Delsarte–Yudin bounds for 96 particles on the sphere S¹² with the Yukawa repulsion exp(−1.2r)/r

N = 96 classical particles lie on the unit sphere in ℝ¹³, and r is the chord between two. The energy E sums exp(−1.2r)/r over all 4560 pairs, and E₀ is its minimum.

Bounds are rounded outwards (lower ones down, upper ones up). Gaps come from the printed bounds, and shares of the gap are rounded so that they add up.

Write exp(−1.2r)/r as f(t), with t = x·y = 1 − r²/2. The zonal polynomials of S¹² are P₁ = t, P₂ = (13t² − 1)/12, P₃ = (5t³ − t)/4, P₄ = (85t⁴ − 30t² + 1)/56, … By the addition theorem, each structure factor S_k = 1 + (1/48) Σ_pairs P_k(t) is a sum of squares. For h = Σ c_k P_k,
E = 4608 c₀ − 48 h(1) + Σ_pairs (f − h) + 48 Σ_(k≥1) c_k S_k,
so E₀ ≥ 4608 c₀ − 48 h(1) if h ≤ f and c₁, c₂, … ≥ 0.

Where should h touch f? The uniform moments are ⟨t^j⟩ = 0, 1/13, 0, 1/65, … If S₁ to S_m vanished, a particle's 95 partners would have Σ t^j = 96⟨t^j⟩ − 1 = −1, 83/13, −1, 31/65, … up to j = m. Rule m, the Gauss or Radau quadrature for these sums, puts w partners at each root t of a polynomial. As f's derivatives are nonnegative, its Hermite interpolant there is an h ≤ f. Each has c_k ≥ 0, and proves E₀ ≥ 48 Σ w f. The last column is the rule's own 1 + Σ w P_(m+1)(t), which no real configuration can make negative. All entries are calculated from the unrounded t and w.
m | polynomial | t (w) | f(t) | lower bound | S_(m+1)
1 | 95t + 1 | −0.011 (95) | 0.1277 | 582.4 | −6.9
2 | (t + 1)(611t − 35) | −1 (6.09), 0.057 (88.91) | 0.04536, 0.1402 | 611.4 | −6.3
3 | 533t² + 78t − 35 | −0.340 (36.33), 0.193 (58.67) | 0.08569, 0.1715 | 632.28 | 0.13
At m = 4 the rule needs w = −0.15 at t = −1. Rule 3 has S₅ = 1.6, S₆ = 1.4, S₇ = 0.70, S₈ = 0.85, S₉ = 1.1, and nothing negative up to k = 16, so by duality those degrees add nothing.

For an explicit h of degree 3, round the nodes to −0.3, −0.3, 0.2, 0.2 (doubled where h is tangent). Calculated unrounded and shown to 6 decimals, f's divided differences are
order 0: 0.089573, 0.089573, 0.173272, 0.173272
order 1: 0.101113, 0.167396, 0.272675
order 2: 0.132568, 0.210556
order 3: 0.155977
h = 0.089573 + 0.101113(t + 0.3) + 0.132568(t + 0.3)² + 0.155977(t + 0.3)²(t − 0.2)
= 0.129031 + 0.175974t + 0.194959t² + 0.155977t³
= 0.144027 + 0.207169 P₁ + 0.179962 P₂ + 0.124781 P₃.
Here f − h = (t + 0.3)²(t − 0.2)² f⁽⁴⁾(ξ)/24 ≥ 0, h(1) = 0.65594 and E₀ ≥ 632.1.

The best of 414 numerical descents has, numerically, 96 inequivalent sites, with t from −0.547 to 0.368. Its verified energy gives 632.28 ≤ E₀ ≤ 633.54. Random positions average 668.81, so the correlation energy (the amount that the upper bound saves) is 35.27. Relative to the correlation energy, the gap is 145% at degree 1, 63% at 2 and 3.6% at 3.

Of the remaining gap of 1.26, Σ (f − h) supplies 95.2% (all shares are uncertified, and from unrounded values). Here the trial's pairs are assigned to the relaxed optimum's nearest shell in t:
r | partners, relaxed | partners, trial | share of gap
1.270 | 58.7 | 59.04 | 59.2%
1.637 | 36.3 | 35.96 | 36.0%
The S_k supply 4.8%. Forbidding P_k at degree 3 adds the last column to the relative gap. A 0 means zero within the solvers' tolerance.
k | c_k | relaxed S_k | trial S_k | share of gap | loss
1 | 0.206 | 0 | 2.1×10⁻⁸ | under 0.1% | 826%
2 | 0.180 | 0 | 0.00025 | 0.2% | 141%
3 | 0.116 | 0 | 0.010 | 4.6% | 59%

No slack term can exceed the gap, so a ground state has every r ≥ 0.35 (by interval bounds on the last f − h; the trial's least is 1.124) and S₁ ≤ 1.26/(48c₁) ≤ 0.13, or |Σx| ≤ 3.6.